Critical couplings of the finite-range well r³, from Birman–Schwinger traces

In the continuum in three dimensions, H = −∇² − g v(r) (ħ = 1, mass ½), with v(r) = r³ for r < 1 and v = 0 beyond. Bound states with ℓ = 0 appear at couplings g₁ < g₂ < …. Bound the first two from the sums Tₙ = Σⱼ gⱼ⁻ⁿ, then repeat for ℓ = 1 and for ℓ = 2.

Bounds are rounded outwards (lower ones down, upper ones up). Percentages come from the printed numbers.

At zero energy the radial function is f, with f″ + 2f′/r = −g v f and f(0) = 1. It joins 1/r at r = 1 when the Jost function D(g) = f(1) + f′(1) vanishes. In f = Σ(−g)ⁿfₙ, with f₀ = 1, the step from v fₙ to fₙ₊₁ turns r^p into r^(p+2)/((p + 2)(p + 3)). With D = Σ(−g)ⁿdₙ, so that dₙ₊₁ = ∫₀¹ r v fₙ dr:

v f₀ = r³
f₁ = r⁵/30
d₁ = 1/5 = 0.2
v f₁ = r⁸/30
f₂ = r¹⁰/3300
d₂ = 1/300 ≈ 0.003333333
v f₂ = r¹³/3300
f₃ = r¹⁵/792000
d₃ = 1/49500 ≈ 0.00002020202
d₄ = 1/15840000

Decimals are shown rounded, and later steps use unrounded values. D is the determinant Π(1 − g/gⱼ) of a positive kernel, so T₁ = d₁, T₂ = d₁T₁ − 2d₂, and so on by Newton's identities:

T₂ = 1/25 − 1/150 = 1/30 ≈ 0.03333333
T₃ = 1/150 − 1/1500 + 1/16500 = 1/165 ≈ 0.006060606
T₄ = 1/825 − 1/9000 + 1/247500 − 1/3960000 = 7/6336 ≈ 0.001104798

Positivity means Tₙ^(−1/n) < g₁ < Tₙ₋₁/Tₙ. By Bonferroni's inequalities, the first zero of D cut off at order n is a lower bound for odd n and an upper one for even n. A validated node count gives 5.48504204 < g₁ < 5.48504205, and brackets give each printed bound's relative error, from the middle of that interval.

n | Tₙ^(−1/n) | Tₙ₋₁/Tₙ | zero at order n
1 | 5.00 (8.8%) | none | 5.00 (8.8%)
2 | 5.4772 (0.14%) | 6.00 (9.4%) | 5.506 (0.38%)
3 | 5.48480 (0.0044%) | 5.500 (0.27%) | 5.48469 (0.0064%)
4 | 5.4850334 (0.00016%) | 5.48572 (0.012%) | 5.4850457 (0.000067%)

Four traces also define a 2×2 Ritz problem, (T₁ − gT₂)(T₃ − gT₄) = (T₂ − gT₃)², or g² − 198g + 1056 = 0. Its roots G₁ ≈ 5.485295 and G₂ ≈ 192.51 give g₁ ≤ 5.48530, 2.6 times closer than T₃/T₄, and g₂ ≤ 193. Taking G₂⁻⁴ ≈ 7.28×10⁻¹⁰ out of T₄ raises that trace's bound from 5.4850334 to g₁ ≥ 5.4850343, which removes 10% of its error. Taking G₁⁻² ≈ 0.03323533 out of T₂ gives g₂ ≥ 101.0, which is 8.2% below the node count's g₂ ≈ 110.03.

For ℓ = 1, the divisor is (p + 2)(p + 5) and D = f(1) + f′(1)/3:
v f₀ = r³
f₁ = r⁵/40
d₁ = 1/15 ≈ 0.06666667
v f₁ = r⁸/40
f₂ = r¹⁰/5200
d₂ = 1/1200 ≈ 0.0008333333
v f₂ = r¹³/5200
f₃ = r¹⁵/1404000
d₃ = 1/234000 ≈ 4.273504×10⁻⁶
d₄ = 1/84240000
T₂ = 1/225 − 1/600 = 1/360 ≈ 0.002777778
T₃ = 1/5400 − 1/18000 + 1/78000 = 1/7020 ≈ 0.0001424501
T₄ = 1/105300 − 1/432000 + 1/3510000 − 1/21060000 = 1/134784 ≈ 7.419278×10⁻⁶
Then g² − 312g + 5616 = 0, so 19.1607 ≤ g₁ ≤ 19.179 and, from T₂, 130 ≤ g₂ ≤ 293.

For ℓ = 2, the divisor is (p + 2)(p + 7) and D = f(1) + f′(1)/5:
v f₀ = r³
f₁ = r⁵/50
d₁ = 1/25 = 0.04
v f₁ = r⁸/50
f₂ = r¹⁰/7500
d₂ = 1/2500 = 0.0004
v f₂ = r¹³/7500
f₃ = r¹⁵/2250000
d₃ = 1/562500 ≈ 1.777778×10⁻⁶
d₄ = 1/225000000
T₂ = 1/625 − 1/1250 = 1/1250 = 0.0008
T₃ = 1/31250 − 1/62500 + 1/187500 = 1/46875 ≈ 0.00002133333
T₄ = 1/1171875 − 1/3125000 + 1/14062500 − 1/56250000 = 11/18750000 ≈ 5.866667×10⁻⁷
Then g² − 450g + 15000 = 0, so 36.133 ≤ g₁ ≤ 36.26 and, from T₂, 159 ≤ g₂ ≤ 414.

In these two cases node counts give g₁ ≈ 19.1620 and 36.145, and g₂ ≈ 148.75 and 190.45, so g₂/g₁ goes from 20.1 to 7.76 and 5.27. Bargmann's 1/T₁ now falls short of g₁ by 22% and 31%, and T₂^(−1/2) by 0.98% and 2.2%. Since 36.26 < 101.0, the first ℓ = 2 level binds before the second ℓ = 0 level.